Borromean windows of AAABC and its parts, in Gaussian wells

Particles move in the three-dimensional continuum at zero total momentum, with H = Σkᵢpᵢ² + gΣxᵢⱼ v(rᵢⱼ), p = −i∇ and v(r) = −exp(−r²). Here k = ħ²/2m is 1/5 for A, 1/10 for B and 1 for C, and x is 0 for AA, 1 for AB, 4 for AC and 1.8 for BC. Like particles are bosons. For AAB, AAC, ABC, AAAB, AAAC, AABC and AAABC, numbered as written, bound the critical g above which H has negative spectrum. Which can be bound while none of their parts is?

Bounds are rounded outwards (lower ones down, upper ones up), which can only narrow a proved window. The table's ratios come from the printed bounds, and are also rounded outwards.

Counting nodes at zero energy shows that p² + gv first binds at g₀ ∈ [2.684, 2.6841]. So a pair binds at g₀(kᵢ + kⱼ)/x, which is in [0.805, 0.806] for AB, [0.805, 0.806] for AC and [1.640, 1.641] for BC.
If the kinetic energy T is at least Σaᵢⱼpᵢⱼ², with each pᵢⱼ conjugate to rᵢⱼ, then H ≥ 0 for g ≤ g₀ min(a/x). The naive shares (kᵢ + kⱼ)/(number of bodies − 1) drop each pair's overall motion, and Hall and Post's (kᵢ + kⱼ)(mᵢ + mⱼ)/Σm do not. Better still, take a simplex with squared edges Dᵢⱼ, put (Dⱼₗ − Dᵢₗ)/2Dᵢⱼ of each spectator's pₗ into pᵢⱼ, match T whenever pᵢ = −pⱼ and the rest vanish, and tune D until a is nearly proportional to x. Shares and their equations are exact rationals, used unrounded, and decimals of a/x are rounded down. In the other direction, a trial state has negative energy above g = ⟨T⟩/⟨−Σxv⟩.

AAB. For AB, the naive a/x = 3/20 gives 0.402, and Hall and Post's 9/40 gives 0.603. Edges D₁₂ = 43 and D₁₃ = 26 give p₁₂ = (p₁ − p₂)/2 and p₁₃ = (p₁ − p₃)/2 − (17/52)p₂. Matching needs
a₁₂ + 1.3676 a₁₃ ≈ 0.4
(1/4) a₁₂ + 1.0300 a₁₃ ≈ 0.3
so T ≈ 0.002472 p₁₂² + 0.2907 (p₁₃² + p₂₃²). Now a/x ≥ 0.2906, and nothing binds up to 0.779. A Gaussian with ⟨r²⟩ ≈ (4.97, 3.00) has ⟨T⟩ ≤ 0.4372 and ⟨Σxv⟩ ≤ −0.3849, so its energy is negative from g = 1.136.

AAC. For AC, the naive a/x = 3/20 gives 0.402, and Hall and Post's 0.1636 gives 0.439. Edges D₁₂ = 24 and D₁₃ = 26 give p₁₂ = (p₁ − p₂)/2 and p₁₃ = (p₁ − p₃)/2 + (1/26)p₂. Matching needs
a₁₂ + 0.4260 a₁₃ ≈ 0.4
(1/4) a₁₂ + 1.2899 a₁₃ ≈ 1.2
so T = 0.004 p₁₂² + 0.9295 (p₁₃² + p₂₃²). Now a/x ≥ 0.2323, and nothing binds up to 0.623. A Gaussian with ⟨r²⟩ ≈ (2.78, 3.00) has ⟨T⟩ ≤ 1.398 and ⟨Σxv⟩ ≤ −1.539, so its energy is negative from g = 0.909.

ABC. For AB, AC and BC, the naive a/x = (3/20, 3/20, 11/36) gives 0.402, and Hall and Post's (9/32, 0.1125, 0.4201) gives only 0.301. Edges D₁₂ = 22, D₁₃ = 45 and D₂₃ = 49 give p₁₂ = (p₁ − p₂)/2 + (1/11)p₃, p₁₃ = (p₁ − p₃)/2 + (3/10)p₂ and p₂₃ = (p₂ − p₃)/2 + (23/98)p₁. Matching needs
a₁₂ + (1/25) a₁₃ + 0.0704 a₂₃ ≈ 0.3
0.1674 a₁₂ + a₁₃ + 0.5398 a₂₃ ≈ 1.2
0.3492 a₁₂ + (16/25) a₁₃ + a₂₃ ≈ 1.1
so T ≈ 0.2330 p₁₂² + 0.9337 p₁₃² + 0.4210 p₂₃². Now a/x ≥ (0.2330, 0.2334, 0.2339), and nothing binds up to 0.625. A Gaussian with ⟨r²⟩ ≈ (2.01, 3.27, 3.76) has ⟨T⟩ ≤ 1.161 and ⟨Σxv⟩ ≤ −1.260, so its energy is negative from g = 0.922.

AAAB. For AB, the naive a/x = 1/10 gives 0.268, and Hall and Post's 0.1800 gives 0.483. Edges D₁₂ = 67 and D₁₄ = 40 give p₁₂ = (p₁ − p₂)/2 and p₁₄ = (p₁ − p₄)/2 − (27/80)(p₂ + p₃). Matching needs
(3/2) a₁₂ + 1.4028 a₁₄ ≈ 0.4
(1/2) a₁₂ + 1.0528 a₁₄ ≈ 0.3
so T ≈ 0.0003204 (p₁₂² + p₁₃² + p₂₃²) + 0.2848 (p₁₄² + p₂₄² + p₃₄²). Now a/x ≥ 0.2847, and nothing binds up to 0.764. A Gaussian with ⟨r²⟩ ≈ (5.03, 3.00) has ⟨T⟩ ≤ 0.6413 and ⟨Σxv⟩ ≤ −0.5773, so its energy is negative from g = 1.111.

AAAC. For AC, the naive a/x = 1/10 gives 0.268, and Hall and Post's 0.1125 gives 0.301. Edges D₁₂ = 1000 and D₁₄ = 1001 give p₁₂ = (p₁ − p₂)/2 and p₁₄ = (p₁ − p₄)/2 + (1/2002)(p₂ + p₃). Matching needs
(3/2) a₁₂ + 0.4990 a₁₄ ≈ 0.4
(1/2) a₁₂ + 1.5010 a₁₄ ≈ 1.2
so T ≈ 0.0007982 (p₁₂² + p₁₃² + p₂₃²) + 0.7992 (p₁₄² + p₂₄² + p₃₄²). Now a/x ≥ 0.1998, and nothing binds up to 0.536. A Gaussian with ⟨r²⟩ ≈ (3.00, 3.00) has ⟨T⟩ ≤ 1.801 and ⟨Σxv⟩ ≤ −2.309, so its energy is negative from g = 0.780.

AABC. For AB, AC and BC, the naive a/x = (1/10, 1/10, 0.2037) gives 0.268, and Hall and Post's (3/14, 3/35, 0.3201) gives only 0.230. Edges D₁₂ = 56, D₁₃ = 41, D₁₄ = 70 and D₃₄ = 68 give p₁₂ = (p₁ − p₂)/2, p₁₃ = (p₁ − p₃)/2 − (15/82)p₂ − (1/41)p₄, p₁₄ = (p₁ − p₄)/2 + (1/10)p₂ + (27/140)p₃ and p₃₄ = (p₃ − p₄)/2 + (29/136)(p₁ + p₂). Matching needs
a₁₂ + 0.9328 a₁₃ + (8/25) a₁₄ ≈ 0.4
(1/4) a₁₂ + 1.1005 a₁₃ + 0.1030 a₁₄ + 0.0822 a₃₄ ≈ 0.3
(1/4) a₁₂ + 0.3001 a₁₃ + (34/25) a₁₄ + 0.5087 a₃₄ ≈ 1.2
0.4524 a₁₃ + 0.9601 a₁₄ + a₃₄ ≈ 1.1
so T ≈ 0.001241 p₁₂² + 0.1805 (p₁₃² + p₂₃²) + 0.7199 (p₁₄² + p₂₄²) + 0.3271 p₃₄². Now a/x ≥ (0.1805, 0.1799, 0.1817), and nothing binds up to 0.482. A Gaussian with ⟨r²⟩ ≈ (2.81, 2.17, 3.34, 3.33) has ⟨T⟩ ≤ 1.569 and ⟨Σxv⟩ ≤ −2.214, so its energy is negative from g = 0.709.

AAABC. For AB, AC and BC, the naive a/x = (3/40, 3/40, 0.1527) gives 0.201, and Hall and Post's (0.1730, 0.06923, 0.2585) gives only 0.185. Edges D₁₂ = 66, D₁₄ = 47, D₁₅ = 74 and D₄₅ = 66 give p₁₂ = (p₁ − p₂)/2, p₁₄ = (p₁ − p₄)/2 − (19/94)(p₂ + p₃) − (4/47)p₅, p₁₅ = (p₁ − p₅)/2 + (2/37)(p₂ + p₃) + (19/148)p₄ and p₄₅ = (p₄ − p₅)/2 + (9/44)(p₁ + p₂ + p₃). Matching needs
(3/2) a₁₂ + 0.9860 a₁₄ + 0.3977 a₁₅ ≈ 0.4
(1/2) a₁₂ + 1.1775 a₁₄ + 0.1492 a₁₅ + 0.0873 a₄₅ ≈ 0.3
(1/2) a₁₂ + 0.3697 a₁₄ + 1.6140 a₁₅ + 0.4964 a₄₅ ≈ 1.2
0.5164 a₁₄ + 1.1846 a₁₅ + a₄₅ ≈ 1.1
so T ≈ 0.0004279 (p₁₂² + p₁₃² + p₂₃²) + 0.1549 (p₁₄² + p₂₄² + p₃₄²) + 0.6201 (p₁₅² + p₂₅² + p₃₅²) + 0.2854 p₄₅². Now a/x ≥ (0.1548, 0.1550, 0.1585), and nothing binds up to 0.415. A Gaussian with ⟨r²⟩ ≈ (3.07, 2.26, 3.34, 3.05) has ⟨T⟩ ≤ 1.930 and ⟨Σxv⟩ ≤ −3.168, so its energy is negative from g = 0.610.

Sums of correlated Gaussians (their number and time in brackets) give upper bounds. The last column is the critical g relative to the g at which one of the cluster's pairs first binds, so it is at most 1.
cluster | critical g ≥ | ≤, small basis | ≤, large basis | ratio
AAB | 0.779 | 0.808 (8, 0.1 s) | 0.806 (32, 0.9 s) | [0.966, 1.000]
AAC | 0.623 | 0.727 (8, 0.1 s) | 0.725 (32, 1.1 s) | [0.772, 0.901]
ABC | 0.625 | 0.742 (8, 0.2 s) | 0.732 (32, 0.8 s) | [0.775, 0.910]
AAAB | 0.764 | 0.818 (6, 0.2 s) | 0.805 (28, 2.8 s) | [0.947, 1.000]
AAAC | 0.536 | 0.656 (6, 0.2 s) | 0.654 (28, 3.7 s) | [0.665, 0.813]
AABC | 0.482 | 0.606 (10, 0.3 s) | 0.603 (48, 4.3 s) | [0.598, 0.750]
AAABC | 0.415 | 0.537 (6, 0.2 s) | 0.533 (28, 7.2 s) | [0.514, 0.663]
For AAB no window below the pair's 0.805 is proved. AAC is bound with no bound part for 0.725 < g ≤ 0.805. ABC is bound with no bound part for 0.732 < g ≤ 0.805. For AAAB no window below the pair's 0.805 is proved. AAAC has negative spectrum before any pair does, but AAC is only excluded up to 0.623, so which of them binds first is undecided. AABC is bound with no bound part for 0.603 < g ≤ 0.623. AAABC has negative spectrum before any pair does, but AABC is only excluded up to 0.482, so which of them binds first is undecided.